The mixture A₆B₄ in a one-dimensional trap, with contact forces

Six bosons A of mass 1 and four bosons B of mass 1 move in ℝ, each with p²/2m + ½mx² (ħ = ω = 1). A pair at distance r has V = 0.25δ(r) for AA, V = 0.25δ(r) for AB and V = 0 for BB. E is the ground-state energy.

Bounds, including those on the pairs' levels, are rounded outwards (lower ones down, upper ones up); a tiny safety margin can shift even round values. The gap and its percentage come from the printed numbers.

The total mass is 6 + 4 = 10. Post's identity makes H − 1/2 a sum of pair terms ½wp² + ½kr² + V, with k = mm′/10 and w = (m + m′)²/(10mm′). For gδ(r) the lowest level is η√(wk), where 2Γ(¾ − η/2)/Γ(¼ − η/2) = −γ and γ = g/(w³k)^¼.
pair | number | k | w | √(wk) | γ | η | level ≥
AA | 15 | 1/10 | 2/5 | 0.2000 | 0.8839 | 0.8608 | 0.1721
AB | 24 | 1/10 | 2/5 | 0.2000 | 0.8839 | 0.8608 | 0.1721
BB | 6 | 1/10 | 2/5 | 0.2000 | 0 | 0.5000 | 0.0999
So E ≥ 0.5 + 15 × 0.1721 + 24 × 0.1721 + 6 × 0.0999 = 7.8113.

The internal kinetic energy of A₆ and B₄ can be reshared, since any normalized mix of pᵢ − P/N, pⱼ − P′/N′ and two species' relative momentum is conjugate to r, with P and P′ their total momenta. A share s from N bosons of total mass M gives like pairs w = 4s/M, and n unlike pairs √w = Σ√(s(N − 1)²/Mn) + √((M + M′)²/10MM′n). A gives 0.6 (was 3/5) to AA and 0.4 (was 2/5) to AB; B gives 0.58 (was 3/5) to AB and 0.42 (was 2/5) to BB (10 ms to optimize).
pair | w, rounded down | √(wk) | γ | η | level ≥
AA | 0.6 × 2/3 ≥ 0.40000 | 0.2000 | 0.8839 | 0.8608 | 0.1721
AB | [√(0.4 × 25/144) + √(0.58 × 3/32) + √(5/288)]² ≥ 0.39497 | 0.1987 | 0.89231 | 0.8633 | 0.1715
BB | 0.42 × 1 ≥ 0.42000 | 0.2049 | 0 | 0.5000 | 0.1024
Now E ≥ 0.5 + 15 × 0.1721 + 24 × 0.1715 + 6 × 0.1024 = 7.8119.

From above take exp(−½Σar²), with a = 0.068 for AA, 0.064 for AB and 0.1 for BB. A pair has ⟨r²⟩ = (1/2)R and ⟨δ⟩ = 1/√(πR), where R is its resistance in a network of conductances a. Modes within A have stiffness 6 × 0.068 + 4 × 0.064 = 0.664 and within B have stiffness 6 × 0.064 + 4 × 0.1 = 0.784. Energies are rounded up.
pair | R | (1/4)a(1/m + 1/m′) | (1/4)kR | ⟨V⟩ | all such pairs
AA | 2/0.664 ≈ 3.01205 | 0.0340 | 0.0754 | 0.0813 | 2.8605
AB | (5/6)/0.664 + (3/4)/0.784 + 1/1.536 ≈ 2.863 | 0.0320 | 0.0716 | 0.0834 | 4.4880
BB | 2/0.784 ≈ 2.551 | 0.0500 | 0.0638 | 0 | 0.6828
With the centre of mass, E ≤ 8.5313.

So 7.8119 ≤ E ≤ 8.5313. The gap 0.7194 is 22% of the trial state's Σ|⟨V⟩| = 3.22, and resharing gained little. Gaussians of the unrounded widths overshoot the reshared levels by totals of 0.2670 for AA, 0.4318 for AB and 0.0154 for BB, leaving 0.0052 for the trial state's extra kinetic energy and rounding.

Changing only AB gives:
V for AB | A's share to AB | Post | reshared | upper
−0.25δ(r) | 0.66 | 2.668 | 3.040 | 3.983
0.125δ(r) | 0.37 | 7.091 | 7.096 | 7.494
0.5δ(r) | 0.49 | 8.718 | 8.745 | 10.431